A conformal image of the disc, of degree 13 and with twofold symmetry

The region is the image of |z| < 1 under f = z + z³/3 + z⁵/5 + z⁷/7 + z⁹/9 + z¹¹/11 + z¹³/39. Bound the lowest eigenvalue λ of the continuum −∇² with a hard wall.

Bounds are rounded outwards (lower ones down, upper ones up). Gaps and percentages come from the printed bounds.

Here f′ = 1 + z² + z⁴ + z⁶ + z⁸ + z¹⁰ + z¹²/3. As (1 − z²)f′ = 1 − 2z¹²/3 − z¹⁴/3 has a positive real part, f is close-to-convex and so one-to-one (Kaplan). Pulled back to the disc, with z = r exp(iθ), the problem is −∇²ψ = λ|f′|²ψ. The area is π(1 + 1/3 + 1/5 + 1/7 + 1/9 + 1/11 + 1/117) ≤ 1.88676π, so with j = 2.4048255…, Faber–Krahn gives λ ≥ j²/1.88676 ≥ 3.065. The trial state 1 − r² gives λ ≤ 1/(1/6 + 1/60 + 1/210 + 1/504 + 1/990 + 1/1716 + 1/24570) ≤ 5.217. The torsion function solves −∇²w₁ = |f′|² term by term:

source | term of w₁ | ∫source×w₁/π
1 | (1 − r²)/4 | 0.16346
r⁴ | (1 − r⁶)/36 | 0.03009
r⁸ | (1 − r¹⁰)/100 | 0.01272
r¹² | (1 − r¹⁴)/196 | 0.00706
r¹⁶ | (1 − r¹⁸)/324 | 0.00450
r²⁰ | (1 − r²²)/484 | 0.00313
r²⁴/9 | (1 − r²⁶)/6084 | 0.00026
2r² × cos 2θ | (r² − r⁴)/6 × cos 2θ | 0.02584
2r⁶ × cos 2θ | (r² − r⁸)/30 × cos 2θ | 0.01122
2r¹⁰ × cos 2θ | (r² − r¹²)/70 × cos 2θ | 0.00633
2r¹⁴ × cos 2θ | (r² − r¹⁶)/126 × cos 2θ | 0.00408
2r¹⁸ × cos 2θ | (r² − r²⁰)/198 × cos 2θ | 0.00286
2r²²/3 × cos 2θ | (r² − r²⁴)/858 × cos 2θ | 0.00071
2r⁴ × cos 4θ | (r⁴ − r⁶)/10 × cos 4θ | 0.00717
2r⁸ × cos 4θ | (r⁴ − r¹⁰)/42 × cos 4θ | 0.00405
2r¹² × cos 4θ | (r⁴ − r¹⁴)/90 × cos 4θ | 0.00261
2r¹⁶ × cos 4θ | (r⁴ − r¹⁸)/154 × cos 4θ | 0.00182
2r²⁰/3 × cos 4θ | (r⁴ − r²²)/702 × cos 4θ | 0.00045
2r⁶ × cos 6θ | (r⁶ − r⁸)/14 × cos 6θ | 0.00274
2r¹⁰ × cos 6θ | (r⁶ − r¹²)/54 × cos 6θ | 0.00176
2r¹⁴ × cos 6θ | (r⁶ − r¹⁶)/110 × cos 6θ | 0.00122
2r¹⁸/3 × cos 6θ | (r⁶ − r²⁰)/546 × cos 6θ | 0.00030
2r⁸ × cos 8θ | (r⁸ − r¹⁰)/18 × cos 8θ | 0.00114
2r¹² × cos 8θ | (r⁸ − r¹⁴)/66 × cos 8θ | 0.00079
2r¹⁶/3 × cos 8θ | (r⁸ − r¹⁸)/390 × cos 8θ | 0.00019
2r¹⁰ × cos 10θ | (r¹⁰ − r¹²)/22 × cos 10θ | 0.00043
2r¹⁴/3 × cos 10θ | (r¹⁰ − r¹⁶)/234 × cos 10θ | 0.00010
2r¹²/3 × cos 12θ | (r¹² − r¹⁴)/78 × cos 12θ | 0.00002

The last column adds up to m₁ ≤ 0.29705. The disc with the same torsional rigidity πm₁ has a lower level (Kohler-Jobin), so λ ≥ j²/√(8m₁) ≥ 3.7515. Iterate −∇²wₙ₊₁ = |f′|²wₙ exactly, with mₙ = ∫|f′|²wₙ/π and m₀ = area/π. Then wₙ has the energy m₂ₙ₋₁/m₂ₙ, an upper bound, and the variance m₂ₙ₋₂/m₂ₙ − (m₂ₙ₋₁/m₂ₙ)². From below, Payne–Rayner's (∫ψ)² ≥ (4π/λ)∫ψ² gives λ²ⁿ⁺¹ ≥ 4/m₂ₙ, and Temple can use λ₂ ≥ 6.13, twice Faber–Krahn's bound (Krahn–Szegő).

n | m₂ₙ₋₁ | m₂ₙ | variance | Payne–Rayner | Temple | upper | Temple's gap/upper | time so far
1 | 0.29705 | 0.061613 | 7.38 | 4.0191 | no bound | 4.822 | – | 9 ms
2 | 0.013215 | 0.0028581 | 0.18 | 4.2579 | 4.504 | 4.624 | 2.6% | 60 ms
3 | 0.00062000 | 0.00013466 | 0.026 | 4.3548 | 4.587 | 4.605 | 0.39% | 0.2 s

The best mixtures of the first two, three and four iterates put λ in [4.532, 4.612], [4.5961, 4.5999] and [4.599644, 4.599669]. Against the last upper bound, Faber–Krahn is 33% too low, and Kohler-Jobin 18%.